Choosing N-representability conditions beyond P, Q and G: two lone pairs and two unpaired electrons of the triplet [CH]=CS[CH2]

The triplet C₃H₄S (SMILES [CH]=CS[CH2], with its heavy atoms numbered from the left). We keep 6 electrons in 8 localized ROHF/6-31G orbitals of the triplet, and freeze the other 32. Filled in the mean field: 1 = sp(S), 2 = p(S). Half filled: 3 = sp(C1), 4 = p(C4). Empty: 5 = outer π(S–C4), 6 = outer sp(S), 7 = outer π′(S–C4), 8 = outer sp′(S). Outer orbitals lie beyond the valence shells.

H = Σ h_pq E_pq + ½ Σ (pq|rs)(E_pq E_rs − δ_qr E_ps), where E_pq = a_p†a_q + b_p†b_q, and a and b annihilate up and down electrons. Our bounds are for this finite model, defined by these rounded integrals, with h_pq = h_qp, (pq|rs) = (qp|rs) = (rs|pq) and all others zero. Repulsion integrals under 15 were replaced by their mean field. All energies are in millihartree.
h11 = −2483, h22 = −2116, h33 = −1299, h44 = −1587, h55 = −1152, h66 = −1299, h77 = −775, h88 = −1105, h13 = −16, h14 = 7, h16 = 272, h18 = −4, h23 = −1, h24 = 94, h25 = 260, h27 = 86, h34 = −1, h36 = 2, h37 = −1, h38 = −6, h45 = −71, h46 = −1, h47 = −124, h56 = −1, h57 = −163, h58 = 2, h67 = 7, h68 = 3, h78 = 6
(11|11) = 580, (11|22) = 432, (11|33) = 185, (11|44) = 263, (11|55) = 340, (11|66) = 426, (11|77) = 249, (11|88) = 306, (22|22) = 435, (22|33) = 185, (22|44) = 307, (22|55) = 344, (22|66) = 340, (22|77) = 281, (22|88) = 315, (33|33) = 547, (33|44) = 145, (33|55) = 165, (33|66) = 168, (33|77) = 142, (33|88) = 168, (44|44) = 509, (44|55) = 290, (44|66) = 228, (44|77) = 418, (44|88) = 241, (55|55) = 305, (55|66) = 291, (55|77) = 273, (55|88) = 279, (66|66) = 358, (66|77) = 224, (66|88) = 280, (77|77) = 370, (77|88) = 233, (88|88) = 295
(12|12) = 71, (15|15) = 19, (16|16) = 69, (24|24) = 50, (25|25) = 51, (26|26) = 19, (27|27) = 17, (28|28) = 32, (45|45) = 26, (47|47) = 87, (56|56) = 41, (57|57) = 59, (58|58) = 37, (68|68) = 33
(11|16) = −119, (11|24) = −69, (11|25) = −89, (11|27) = −23, (11|45) = 26, (11|47) = 25, (11|57) = 53, (11|68) = −19, (22|16) = −65, (22|18) = 16, (22|24) = −44, (22|25) = −78, (22|27) = −25, (22|45) = 18, (22|47) = 37, (22|57) = 29, (22|68) = 19, (33|13) = 16, (33|24) = −19, (33|57) = 16, (44|16) = −22, (44|24) = 79, (44|25) = −39, (44|45) = −45, (44|47) = 120, (44|57) = −94, (44|68) = 19, (55|16) = −40, (55|24) = −17, (55|25) = −43, (55|47) = 34, (55|68) = 18, (66|16) = −57, (66|24) = −45, (66|25) = −43, (66|57) = 43, (66|68) = −19, (77|16) = −16, (77|24) = 53, (77|25) = −28, (77|45) = −35, (77|47) = 90, (77|57) = −70, (77|68) = 16, (88|16) = −16, (88|24) = −23, (88|25) = −20, (88|57) = 21
(12|14) = −28, (12|15) = −25, (12|28) = 28, (12|56) = 42, (12|58) = 19, (12|67) = 21, (14|56) = −17, (16|24) = 18, (16|25) = 40, (16|27) = 16, (24|25) = 17, (24|45) = −22, (24|47) = 30, (24|57) = −49, (25|27) = 15, (25|47) = −24, (26|28) = 16, (26|58) = 16, (27|45) = −18, (27|47) = 17, (28|56) = 26, (28|58) = 29, (45|47) = −36, (45|57) = 21, (47|57) = −38, (56|58) = 24, (56|67) = 21

How cheaply can we bound the energy E of the lowest triplet to within 0.1? The variational 2-RDM (two-electron reduced density matrix) lower bound, or bootstrap, is a semidefinite program. Its unknowns are the one- and two-body moments (expectation values), and it minimizes ⟨H⟩ under conditions that the true state meets. The moments that it finds, the minimizer, need not be those of any state. They can be taken real, and averaged over spin rotations. For an open shell, averaging over rotations makes the program smaller but the bound weaker. We start with the sum rules ⟨N⟩ = 6, ⟨E_pq N⟩ = 6⟨E_pq⟩ and ⟨S²⟩ = 2, and with ⟨O†O⟩ ≥ 0 for every O that removes two electrons (the P condition), adds two (Q) or moves one (G). At each step we try further conditions, going on to larger ones, up to a limit, if none gains much. We shortlist them by their results, and from that list keep the cheapest that meets the target, or else the cheapest that gains at least three quarters as much as the best.

For orbital 1, say, n1 = E11, m1 = 2 − n1, q1 = n1 − 1, S1 is its spin, and z1, s1 and d1 project on zero, single and double occupation. A configuration lists the number of electrons in each orbital. The upper bound comes from a trial state, here the lowest triplet eigenvector, at −7522.591. Its main configurations, with their weights rounded down, are 22110000 98.8%, 11111100 0.23%, 02110200 0.13%, 20112000 0.12%, 21111000 0.11%, 21110010 0.09%. Numbers are computed in floating point unless they are called proved. Proved bounds are rounded outwards. Unproved energies and gains can be off by 1 in their last digit, as we round them so that they add up. Working uses the printed numbers, an expectation value given without working uses the unrounded moments, and a 0 may be a small number rounded.

Step 1. P, Q and G give −7524.819, which leaves a gap of 2.228. We show a few of the moments, rounded, in units of 10⁻⁴. We mostly pick ones that differ a lot from the trial state's, or that a test below depends on.
moment | meaning | trial state | minimizer
m2n5 | holes in p(S) times electrons in outer π(S–C4) | 98 | 147
S1·S3 | spin correlation of sp(S) and sp(C1) | 0 | 16
S2·S3 | spin correlation of p(S) and sp(C1) | 9 | 25
S2·S4 | spin correlation of p(S) and p(C4) | −9 | −51
S3·S6 | spin correlation of sp(C1) and outer sp(S) | 0 | 17
E42 | an electron from p(S) to p(C4) | 298 | 386
E52 | an electron from p(S) to outer π(S–C4) | 62 | 95
Against the trial state, the minimizer changes the terms of H that move no electrons by +3.76. Among the others, it saves most on moving an electron from p(S) to outer π(S–C4) (−1.41), then an electron from p(S) to p(C4) (−1.09), then two electrons from sp(S) and p(S) to outer π(S–C4) and outer sp(S) (−0.65).

Erdahl's T2 condition is ⟨O†O + OO†⟩ ≥ 0 for any sum O of products of a creator followed by two annihilators. The three-body terms cancel. The negative eigenvalues of the whole T2 matrix, over spin orbitals, add up to −2670 in those units, with most weight on products of the orbitals 2†24 (5%), 4†25 (3%), 2†25 (3%) and 6†25 (2%).

To find the numbered tests, we scan thousands of simple inequalities at the minimizer, and pick a few that it breaks, favouring short ones with a large estimated gain.

(1) An odd number of electrons in p(S), p(C4), outer π(S–C4) and outer π′(S–C4) leaves a net spin. With Y = m2 − q4 − n5 − n7 and T = S2 + S4 + S5 + S7, Y + 2Tz is odd, so its square is at least 1, and averaging over rotations gives 3Y² + 4T² ≥ 3.
⟨Y²⟩ = ⟨1 + m2 + n5 + n7 + 2 z2 − s4 + 2 d5 + 2 d7 − 2 m2q4 − 2 m2n5 − 2 m2n7 + 2 q4n5 + 2 q4n7 + 2 n5n7⟩ = 10000 + 130 + 88 + 26 + 2(43) − 9959 + 2(23) + 2(6) − 2(6) − 2(147) − 2(46) + 2(−9) + 2(−9) + 2(25) = 45
⟨T²⟩ = ⟨¾ s2 + ¾ s4 + ¾ s5 + ¾ s7 + 2 S2·S4 + 2 S2·S5 + 2 S2·S7 + 2 S4·S5 + 2 S4·S7 + 2 S5·S7⟩ = ¾(45) + ¾(9959) + ¾(42) + ¾(14) + 2(−51) + 2(−17) + 2(−3) + 2(−19) + 2(−2) + 2(−3) = 7355
⟨3Y² + 4T² − 3⟩ = 3(45) + 4(7355) − 30000 = −445, which is impossible. The trial state gives 123. Mixing in 445/568 ≈ 78% of the trial state would repair it, so alone it can close at most that much of the gap.

(2) While sp(C1) holds one electron, the other orbitals have spin ½ or 3/2, to make 1 in all. Then S3·S = ½(S² + S3² − (S − S3)²) is 1 or −½. So S3·S ≤ s3.
⟨S3·S⟩ = ⟨¾ s3 + S1·S3 + S2·S3 + S3·S4 + S3·S5 + S3·S6 + S3·S7 + S3·S8⟩ = ¾(9995) + 16 + 25 + 2490 + 16 + 17 + 4 + 4 ≈ 10068
⟨s3 − S3·S⟩ = 9995 − 10068 = −73, which is impossible. The trial state gives 0.

Braces limit O to some orbitals. Three sets in braces give the orbitals for each of O's three factors. Doublet or quartet limits O to that spin. We can ask that a few orbitals have a positive reduced density matrix, with only the electron numbers and spins that the other orbitals can complete. Its higher moments are new unknowns, shared with any other condition on those orbitals.
A condition's cost is its number of Lagrange multipliers: one for an equation or inequality, and r(r + 1)/2 for each spin block with r rows, which makes 6304 for P, Q and G. Its least eigenvalue is that of its matrix at the current minimizer, in the moments' units, with a row for each distinct product of operators. Its gain is the rise in the bound when we add it and solve again. A density matrix has a row for each allowed state. Higher moments are chosen to make the least eigenvalue as large as possible, even where kept conditions share them.
To search for good orbitals for a type of condition, we estimate the gains of many choices, solve with up to three of the most promising, and list the best. Other candidates may just take the orbitals of a numbered test. In all we solve with 12 conditions, and list 8.
condition | cost | least eigenvalue | gain
(1) alone | 1 | – | 0.221
(2) alone | 1 | – | 0.245
(2) for every choice of orbitals | 8 | – | 0.245
density matrices of {1,3,6}, {2,3,4}, {2,3,5} and {2,4,5} | 416 | −4.0 | 0.663
T2 on {2,4,5} | 423 | −33 | 0.522
density matrix of {2,4,5,7} | 879 | −0.64 | 1.342
T2 on {2,4,5,7}†{4,5}{2,4,7} | 1200 | −34 | 0.932
doublet T2 on {1,2,6}†{2,4,7}{3,4,5} | 1326 | −18 | 0.321
We keep the density matrix of {2,4,5,7}, and the gap falls to 0.886.

Step 2. The unit is now 10⁻⁵.
moment | meaning | trial state | minimizer
z1 | sp(S) empty | 147 | 202
m1q3 | holes in sp(S) times excess electrons in sp(C1) | 0 | −99
S1·S3 | spin correlation of sp(S) and sp(C1) | 4 | −393
S3·S6 | spin correlation of sp(C1) and outer sp(S) | 0 | 153
E61² | a pair from sp(S) to outer sp(S) | −7387 | −8102

T1 is like T2, but for products of three annihilators. The negative eigenvalues of T1 add up to −4087, led by 136 (13%), 235 (7%), 126 (6%) and 135 (6%). Those of T2 add up to −16856, led by 1†13 (4%), 3†16 (3%), 6†25 (3%) and 2†16 (2%).

(3) W = 2 S1·S6 + S1·S4 vanishes unless sp(S) has an unpaired electron. If only orbital 6 has one too, W ≥ −3/2, and if only 4 has, W ≥ −¾. If both have, W is ¾ in the quartet and −¾ ± ½√3 in the doublets. So, rounding down, W ≥ −(13/8) s1.
⟨(13/8) s1 + 2 S1·S6 + S1·S4⟩ = (13/8)(327) + 2(−233) + (−150) ≈ −85, which is impossible. The trial state gives 71.

(4) An orbital that is empty or doubly occupied acts as a spin ½ (Anderson's pseudospin), which adding a pair flips. W = ¼[(n1 − 1)(n3 − 1) − (E13² + E31²)] is a product of the pseudospins of sp(S) and sp(C1). It is ¼ or −¾ if neither is singly occupied, and otherwise 0. So W ≤ ¼(1 − s3).
⟨¼(1 − s3) − W⟩ = ⟨¼ − ¼ q3 − ¼ s3 + ¼ m1q3 + ½ E31²⟩ = 25000 − ¼(8) − ¼(99968) + ¼(−99) + ½(1) = −18.25, which is impossible. The trial state gives 3.6. So alone it can close at most 18.25/21.85 ≈ 84% of the gap.

We solve with 14 conditions, and list 10.
condition | cost | least eigenvalue | gain
(4) alone | 1 | – | 0.009
(4) for every choice of orbitals | 56 | – | 0.018
density matrix of {1,4,6} | 104 | −3.2 | 0.023
density matrices of {1,3,8}, {1,5,6} and {1,6,8} | 312 | −6.2 | 0.131
(3) for every choice of orbitals | 336 | – | 0.008
T2 on {1,6,8} | 423 | −22 | 0.035
T1 on {1,2,4,5,6} | 875 | −112 | 0.215
density matrix of {1,5,6,8} | 879 | −1.9 | 0.188
T2 on {2,4,5,7}†{4,5}{2,4,7} | 1200 | 4.0 | 0.000
T2 on {4,5,6}†{5,6}{1,2,4,5,6} | 1407 | −96 | 0.117
The last addition has cut the gain of T2 on {2,4,5,7}†{4,5}{2,4,7} from 0.932 to 0.000. We keep T1 on {1,2,4,5,6}, and the gap falls to 0.671.

Step 3.
moment | meaning | trial state | minimizer
m2q3 | holes in p(S) times excess electrons in sp(C1) | 1 | −81
q3n5 | excess electrons in sp(C1) times electrons in outer π(S–C4) | 0 | −55
S1·S3 | spin correlation of sp(S) and sp(C1) | 4 | −380
S3·S6 | spin correlation of sp(C1) and outer sp(S) | 0 | 155
E61² | a pair from sp(S) to outer sp(S) | −7387 | −7739

The negative eigenvalues of T1 add up to −2985, led by 136 (15%), 235 (9%), 135 (6%) and 236 (5%). Those of T2 add up to −12848, led by 1†13 (5%), 3†16 (4%), 3†25 (2%) and 2†23 (2%).

(5) An odd number of electrons in outer π(S–C4) and outer π′(S–C4) leaves a net spin. With Y = 2 q3 + n5 + n7 − 1 and T = S5 + S7, Y + 2Tz is odd, so 3Y² + 4T² ≥ 3.
⟨Y²⟩ = ⟨5 − 4 q3 − n5 − n7 − 4 s3 + 2 d5 + 2 d7 + 4 q3n5 + 4 q3n7 + 2 n5n7⟩ = 500000 − 4(−2) − 750 − 258 − 4(99976) + 2(150) + 2(19) + 4(−55) + 4(−23) + 2(80) = 99282
⟨T²⟩ = ⟨¾ s5 + ¾ s7 + 2 S5·S7⟩ = ¾(450) + ¾(219) + 2(−55) ≈ 392
⟨3Y² + 4T² − 3⟩ = 3(99282) + 4(392) − 300000 = −586, which is impossible. The trial state gives 196. So alone it can close at most 586/782 ≈ 75% of the gap.

(6) This tests a diagonal element of T2 on p(S) and sp(C1), with u = E23a3, writing (u,v) for ⟨u†v + vu†⟩.
(u,u) = ⟨½ − ½ q3 − ½ s3 + ½ m2q3⟩ = 50000 − ½(−2) − ½(99976) + ½(−81) = −27.5, which is impossible. The trial state gives 7.5. So alone it can close at most 27.5/35 ≈ 79% of the gap.

T2′ extends T2 by letting each of its two squares add its own single annihilators, on any of the same orbitals, to O.
We solve with 23 conditions, and list 12. From a long list like this one we also drop some at random, but never the best of all.
condition | cost | least eigenvalue | gain
(6) alone | 1 | – | 0.009
(5) alone | 1 | – | 0.008
T2 on {2,3} | 39 | −29 | 0.011
density matrix of {3,5,7} | 104 | −8.3 | 0.009
density matrix of {1,2,6,8} | 879 | −0.76 | 0.080
density matrix of {1,5,6,8} | 879 | −1.1 | 0.120
quartet T2 on {1,2,4,6,8} | 1275 | −42 | 0.075
density matrices of {1,2,6,8} and {1,4,6,8} | 1758 | −0.81 | 0.119
T1 on {1,2,5,6,7,8} | 2695 | −33 | 0.113
T2′ on {1,4,6,8}†{1,2,6,8}{1,2,6,8} | 3075 | −30 | 0.060
T2 on {1,2,6,7,8}†{2,3,8}{1,2,3,6} | 6085 | −156 | 0.073
T1 on {1,2,4,5,6,7,8} | 6958 | −62 | 0.331
We keep T1 on {1,2,4,5,6,7,8}, and the gap falls to 0.340.

Step 4. The unit is now 10⁻⁴.
moment | meaning | trial state | minimizer
z1 | sp(S) empty | 15 | 16
S1·S3 | spin correlation of sp(S) and sp(C1) | 0 | −42
S3·S6 | spin correlation of sp(C1) and outer sp(S) | 0 | 16
E52² | a pair from p(S) to outer π(S–C4) | −692 | −716
E61² | a pair from sp(S) to outer sp(S) | −739 | −756
Against the trial state, the minimizer changes the terms of H that move no electrons by +0.82. Among the others, it saves most on moving a pair from sp(S) to outer sp(S) (−0.12), then a pair from p(S) to outer π(S–C4) (−0.12), then two electrons from sp(S) and p(S) to p(C4) and outer sp(S) (−0.11).

The negative eigenvalues of T1 add up to −235, led by 136 (21%), 235 (11%), 135 (8%) and 236 (6%). Those of T2 add up to −866, led by 1†13 (8%), 3†16 (6%), 3†25 (3%) and 2†23 (3%).

(7) The spin of sp(S) can't pair fully with sp(C1) and outer sp(S) at once. They have spin j ≤ 1, and its product with a spin ½ is at least −(j + 1)/2. So S1·(S3 + S6) ≥ −s1.
⟨s1 + S1·S3 + S1·S6⟩ = 35 + (−42) + (−25) = −32, which is impossible. The trial state gives 10.3. So alone it can close at most 32/42.3 ≈ 76% of the gap.

We solve with 12 conditions, and list 10.
condition | cost | least eigenvalue | gain
(7) alone | 1 | – | 0.004
(7) for every choice of orbitals | 168 | – | 0.004
density matrix of {1,5,6,8} | 879 | −0.04 | 0.028
density matrices of {1,2,3,6} and {1,3,6,8} | 1758 | −0.31 | 0.028
doublet T2 on {1,2,3,6}†{1,2,3}{3,5,6} | 2346 | −13 | 0.004
T2 on {1,2,6,8}†{3,6}{1,2,3,4,5,7,8} | 7264 | −17 | 0.018
T2′ on {1,2,4,6,8} | 10455 | −2.0 | 0.034
all of T1 | 15792 | −19 | 0.036
T2 on {1,2,3,4,6,8}†{1,5,6}{1,2,3,4,7} | 18795 | −19 | 0.033
T2′ on {1,2,4,5,6,7,8}†{1,2,6}{1,2,3,4,5,8} | 34485 | −18 | 0.139
We keep T2′ on {1,2,4,5,6,7,8}†{1,2,6}{1,2,3,4,5,8}, and the gap falls to 0.201.

Step 5. The unit is now 10⁻⁵.
moment | meaning | trial state | minimizer
m2q3 | holes in p(S) times excess electrons in sp(C1) | 1 | −32
S1·S3 | spin correlation of sp(S) and sp(C1) | 4 | −59
S3·S5 | spin correlation of sp(C1) and outer π(S–C4) | 13 | 63
E42q3 | an electron from p(S) to p(C4), times excess electrons in sp(C1) | 0 | 18
E61E42 | electrons from sp(S) to outer sp(S) and from p(S) to p(C4) | −3174 | −3479

The negative eigenvalues of T1 add up to −323, led by 335 (9%), 334 (8%), 336 (6%) and 135 (5%). Those of T2 add up to −1502, led by 8†38 (4%), 2†33 (4%), 2†23 (4%) and 5†35 (3%).

(8) This tests the amplitude for moving an electron from p(S) to p(C4) with the T2 operators u = E23a3, v = E43a3 and w = E53a3.
(u,u) = ⟨½ − ½ q3 − ½ s3 + ½ m2q3⟩ = 50000 − ½(−6) − ½(99985) + ½(−32) = −5.5, which is already impossible
(v,v) = ⟨½ − ½ s3 − ½ q3q4⟩ = 50000 − ½(99985) − ½(5) = 5
(w,w) = ⟨½ + ½ q3 − ½ s3 − ½ q3n5⟩ = 50000 + ½(−6) − ½(99985) − ½(−18) = 13.5
(u,v) = ⟨−½ E42q3⟩ = −½(18) = −9
(u,w) = ⟨−½ E52q3⟩ = −½(−3) = 1.5
(v,w) = ⟨−½ E54q3⟩ = −½(22) = −11
For O = 3u + 2v + w, (O,O) = 9(−5.5) + 4(5) + 13.5 + 12(−9) + 6(1.5) + 4(−11) = −159, which is impossible. The trial state gives 87. So alone it can close at most 159/246 ≈ 65% of the gap.

We solve with 7 conditions, and list 6.
condition | cost | least eigenvalue | gain
(8) alone | 1 | – | 0.003
(8) with any coefficients | 6 | −11 | 0.003
doublet T2 on {1,2,6}†{1,3}{3,6,7,8} | 1035 | −15 | 0.009
density matrices of {1,2,3,8} and {2,3,6,8} | 1758 | −0.29 | 0.007
all of T1 | 15792 | −28 | 0.018
T2 on {1,2,4,5,6,7} | 27531 | −9.0 | 0.019
We keep all of T1, and the gap falls to 0.183.

Step 6.
moment | meaning | trial state | minimizer
S1·S3 | spin correlation of sp(S) and sp(C1) | 4 | −38
S1·S4 | spin correlation of sp(S) and p(C4) | −1 | −21
S3·S8 | spin correlation of sp(C1) and outer sp′(S) | 0 | 26
E42 | an electron from p(S) to p(C4) | 2978 | 3024
E61E42 | electrons from sp(S) to outer sp(S) and from p(S) to p(C4) | −3174 | −3469

The negative eigenvalues of T2 add up to −559, led by 8†38 (12%), 2†23 (5%), 4†34 (4%) and 5†35 (4%).

We solve with 5 conditions, and list 4.
condition | cost | least eigenvalue | gain
doublet T2 on {2,4,7}†{3}{2,3,5,6,7,8} | 561 | −8.5 | 0.002
T2 on {1,2,3,4,6,8}†{2,3,5}{1,3,4,6,8} | 18795 | −40 | 0.004
quartet T2 | 25200 | −6.5 | 0.004
T2 on {1,2,4,5,6,7} | 27531 | −9.5 | 0.024
We keep T2 on {1,2,4,5,6,7}, and the gap falls to 0.159.

In one more step we solve with 2 conditions, but the one that we would keep narrows the gap by only 2%. We stop without it.

These six additions cost 86520, and fall short of the target. Leaving out each addition in turn would lose 0.065, 0.000, 0.000, 0.077, 0.023 and 0.024. For comparison, P, Q and G would leave 0.950 with all of T1 at a cost of 15792, or 0.036 with all of T2′ at a cost of 164856.

For the member of the multiplet with Sz = S, which S₊ annihilates, instead of the average over rotations, P, Q and G alone would cost 18200 and leave an energy gap of 0.712.

For the conditions that we kept, the Lagrange multipliers write H as a constant plus terms with nonnegative expectation values (a sum-of-squares certificate, too long to print). Rounding them and the trial state, checking in exact arithmetic and rounding the result outwards proves −7522.751 ≤ E ≤ −7522.590.
Evaluating the certificate in the trial state shows where the remaining gap is, rounded so as to add up: 0.010 in P, 0.002 in Q, 0.032 in G, 0.021 in the density matrix of {2,4,5,7}, 0.038 in T2′ on {1,2,4,5,6,7,8}†{1,2,6}{1,2,3,4,5,8}, 0.031 in all of T1 and 0.025 in T2 on {1,2,4,5,6,7}. The other conditions have under 0.001 each.